Proving the ground-state spin of a C₈H₆ anion with one triangle and one pentagon as the repulsion varies

The neutral parent is C₈H₆, with the SMILES [CH2]C1=CC([CH2])=C2C=C12. Its eight carbons, numbered in that order, have one π orbital each, and the nine bonds are 1–2–3–4–5, 6–7–8, 2–8, 4–6 and 6–8. The Hamiltonian is H = −t Σ hᵢⱼ + U Σ nᵢ↑nᵢ↓, where hᵢⱼ = Σσ (c†ᵢσ cⱼσ + h.c.) hops along a bond. Here t = 1, so energies are in units of t.

E(S) is the finite model's lowest energy with nine electrons and total spin S. Which spin is lowest at each point of 1.5 ≤ U ≤ 6?

Lower bounds are rounded down, intervals where the spin is proved are rounded inwards, and those that contain a crossing outwards. Percentages come from the printed intervals.

The Hückel levels are −2.532, −1.347, −1.247, 0, 0.445, 0.879, 1.802 and 2, so nine free electrons leave an open shell, with one in the orbital at 0.445. Values on a grid prove nothing in between, but each E is a minimum of functions linear in U, and so is concave. It therefore lies above the chord through any two lower bounds, between their points, and below the straight line ⟨H(U)⟩ of any one trial state, whose slope is that state's number of doubly occupied sites. The lower bounds below come from verified Cholesky factorizations (the numbers of multiplets are 2352 for S = 1/2 and 1344 for S = 3/2; 22 s in all), and the lines from the lowest state at each point, rounded upwards.

U | E(1/2) ≥ | line above E(1/2) | E(3/2) ≥ | line above E(3/2) | other spins ≥
1.5 | −6.1903 | −9.4928 + 2.2017U | −5.8905 | −8.7185 + 1.8854U | −3.4412
2.5 | −4.1409 | −8.8759 + 1.8941U | −4.0935 | −8.3735 + 1.7121U | −1.9945
3 | −3.2640 | −8.2982 + 1.6781U | −3.2572 | −8.1601 + 1.6344U | −1.3137
3.2 | −2.9319 | −8.1891 + 1.6429U | −2.9332 | −8.0699 + 1.6053U | −1.0480
3.5 | −2.4465 | −8.0248 + 1.5939U | −2.4580 | −7.9309 + 1.5638U | −0.6559
4 | −1.6682 | −7.7528 + 1.5212U | −1.6922 | −7.6939 + 1.5005U | −0.0180
5 | −0.2082 | −7.2315 + 1.4047U | −0.2468 | −7.2214 + 1.395U | 1.2094
6 | 1.1511 | −6.7587 + 1.3184U | 1.1059 | −6.7782 + 1.3141U | 2.3868

The lines above E(3/2) from U = 5 and 6 meet at U ≈ 5.47837, at a height of 0.4209. The nearest rival chord, under E(1/2), is at 0.4420 there and clears both ends too, so S = 3/2 on that whole interval. Between U = 3 and 3.2, the chord under E(3/2) minus the line −8.2982 + 1.6781U above E(1/2) goes from 0.0067 to −0.00492, which gives S = 1/2 from 3 up to 3.115. Between U = 3.2 and 3, the chord under E(1/2) minus the line −8.0699 + 1.6053U above E(3/2) goes from 0.00104 to −0.0100, which gives S = 3/2 from 3.2 down to 3.182. The points were chosen one at a time, each near the middle of a long stretch that was still open. Using every interval's chords and the lines from its two ends, they decide this much:

point added | proved | share of the range left open
1.5 and 6 | S = 1/2 on (1.5, 1.96); S = 3/2 on (5.86, 6) | 87%
4 | S = 1/2 on (1.5, 2.07); S = 3/2 on (3.93, 4.26) and (5.54, 6) | 70%
3 | S = 1/2 on (1.5, 2.17) and (2.92, 3.05); S = 3/2 on (3.76, 4.26) and (5.54, 6) | 61%
5 | S = 1/2 on (1.5, 2.17) and (2.92, 3.05); S = 3/2 on (3.76, 6) | 32%
2.5 | S = 1/2 on (1.5, 3.05); S = 3/2 on (3.76, 6) | 16%
3.5 | S = 1/2 on (1.5, 3.08); S = 3/2 on (3.35, 6) | 6.0%
3.2 | S = 1/2 on (1.5, 3.139); S = 3/2 on (3.182, 6) | 0.96%

The doublet and the quartet cross somewhere in 3.139 ≤ U ≤ 3.182. At U = 3.2 their lines' slopes are 1.6429 and 1.6053, so raising U favours the quartet.